Weighted Anderson clusters for the spin-(1, 3/2) Heisenberg chain with biquadratic exchange

Each cell n ∈ ℤ has spins aₙ and bₙ of lengths 1 and 3/2 (ħ = 1), and

H = Σₙ [aₙ·bₙ + bₙ·aₙ₊₁ + 0.5 [(aₙ·bₙ)² + (bₙ·aₙ₊₁)²]].

Bound the ground-state energy per cell, e, by sharing each coupling among its copies in a finite cluster, equally and then optimally.

Gaps come from the printed, rounded bounds.

If the translates of K add up to H, then e is at least K's lowest level. All bounds are verified and rounded outwards. On the consecutive sites a₁, b₁, a₂, equal shares give

K = a₁·b₁ + b₁·a₂ + (1/2) [(a₁·b₁)² + (b₁·a₂)²].

For total spin ½, with a₁ + b₁ of length ½ or 3/2, the matrix is [[5/8, −√5/4], [−√5/4, −3/8]]. The sectors of K begin at −0.625 for total spin ½ (2 multiplets), −0.566 for 3/2 (3), 0.875 for 5/2 (2) and 5.25 for 7/2 (1). So e ≥ −0.625.

On the consecutive sites a₁, b₁, a₂, b₂ (written a₁…b₂), equal shares give

K = (1/2) [a₁·b₁ + a₂·b₂ + (b₁·a₂)²] + b₁·a₂ + (1/4) [(a₁·b₁)² + (a₂·b₂)²].

The lowest sectors of K begin at −0.566 for total spin 0 (3 multiplets), −0.62902 for 1 (7), −0.270 for 2 (8) and 0.093 for 3 (6). So e ≥ −0.630.

The lowest multiplet has ⟨a₁·b₁⟩ = −1.33 and ⟨a₂·b₂⟩ = −1.11; ⟨(a₁·b₁)²⟩ = 2.44 and ⟨(a₂·b₂)²⟩ = 1.47. To first order, moving part of a positive coupling to a copy with a higher mean raises the level, though the joint optimum need not follow this for every copy. Optimizing and rounding gives

K = 0.8 a₁·b₁ + 0.2 a₂·b₂ + b₁·a₂ + 0.4 (a₁·b₁)² + 0.1 (a₂·b₂)² + 0.5 (b₁·a₂)².

The lowest sectors of K begin at −0.566 for total spin 0, −0.5834 for 1, −0.445 for 2 and −0.225 for 3. So e ≥ −0.584. This cluster's −0.581 in the table below uses the shares before rounding.

Matrix-product states of bond dimension χ give e ≤ −0.283 (χ = 2), −0.413 (χ = 4), −0.462 (χ = 8), −0.472 (χ = 16) and −0.473 (χ = 32 to 48). For 7 of the 12 clusters tried, picked by their results, the table has the lower bound with equal shares, that level's total spin, and the bound with optimized shares. A gap is the distance to −0.473 as a fraction of that bound's depth below the infinite-temperature energy of 2.5.

cluster | spins | states | equal shares | total spin | gap | optimized | gap | time
a₁b₁a₂ | 3 | 36 | −0.625 | ½ | 5.1% | −0.625 | 5.1% | 0.02 s
a₁…b₂ | 4 | 144 | −0.630 | 1 | 5.3% | −0.581 | 3.6% | 0.05 s
b₁…b₃ | 5 | 576 | −0.603 | 3/2 | 4.4% | −0.549 | 2.6% | 0.2 s
a₁…b₃ | 6 | 1728 | −0.549 | 3/2 | 2.6% | −0.521 | 1.6% | 0.2 s
a₁…a₄ | 7 | 5184 | −0.524 | 3/2 | 1.7% | −0.508 | 1.2% | 0.3 s
b₁…b₄ | 7 | 6912 | −0.575 | 0 | 3.4% | −0.519 | 1.5% | 1 s
a₁…b₄ | 8 | 20736 | −0.540 | 0 | 2.3% | −0.506 | 1.1% | 7 s

So −0.506 ≤ e ≤ −0.473. The lower bound comes from the row a₁…b₄, by a separate certificate that is not printed. The cluster b₁…b₄, which cuts a₁·b₁, (a₁·b₁)² on the left and b₄·a₅, (b₄·a₅)² on the right, leaves an optimized gap of 0.046, which is 1.3 times the 0.035 of a₁…a₄, which cuts b₀·a₁, (b₀·a₁)² on the left and a₄·b₄, (a₄·b₄)² on the right. On a₁…b₃ optimizing gains 0.028. With the rest kept equal, reweighting aₙ·bₙ and bₙ·aₙ₊₁ alone recovers 29% of the unrounded gain; (aₙ·bₙ)² and (bₙ·aₙ₊₁)² alone, 73% (separate gains need not add up).

On a₁…b₄, the rounded shares below, listed from left to right, prove e ≥ −0.507. This cluster's −0.506 in the table above uses the shares before rounding. At the optimum, some state of the lowest level gives all copies of a term one mean. The means are uncertified.

term | copies' means at equal shares | new shares | common mean at the optimum | trial state
aₙ·bₙ | −1.24, −1.22, −1.27, −1.11 | 0.054, 0.476, 0.467, 0.003 | −1.235 | −1.242
bₙ·aₙ₊₁ | −1.20, −1.26, −1.13 | 0.178, 0.511, 0.311 | −1.232 | −1.242
(aₙ·bₙ)² | 1.94, 1.96, 2.34, 1.45 | 0.035, 0.219, 0.222, 0.024 | 1.964 | 2.011
(bₙ·aₙ₊₁)² | 1.83, 2.01, 1.61 | 0.101, 0.254, 0.145 | 1.957 | 2.011

Periodic rings have the uncertified energies per cell −0.5655 for 2 cells (below [−0.506, −0.473]), −0.3761 for 3 (above) and −0.5025 for 4 (inside).

With coupling J on (aₙ·bₙ)² and (bₙ·aₙ₊₁)², the cluster a₁…b₂ has these rounded best shares. The upper bounds use χ ≤ 16.

J | equal-share bound | shares of aₙ·bₙ | (aₙ·bₙ)² | e ≥ | e ≤
0.25 | −1.750 | 0.4, 0.6 | 0.12, 0.13 | −1.730 | −1.707
0.75 | 0.164 | 0.5, 0.5 | 0.5625, 0.1875 | 0.262 | 0.459
1 | 0.884 | 0.5, 0.5 | 0.75, 0.25 | 1 | 1.293
1.5 | 2.229 | 0.5, 0.5 | 1, 0.5 | 2.366 | 2.822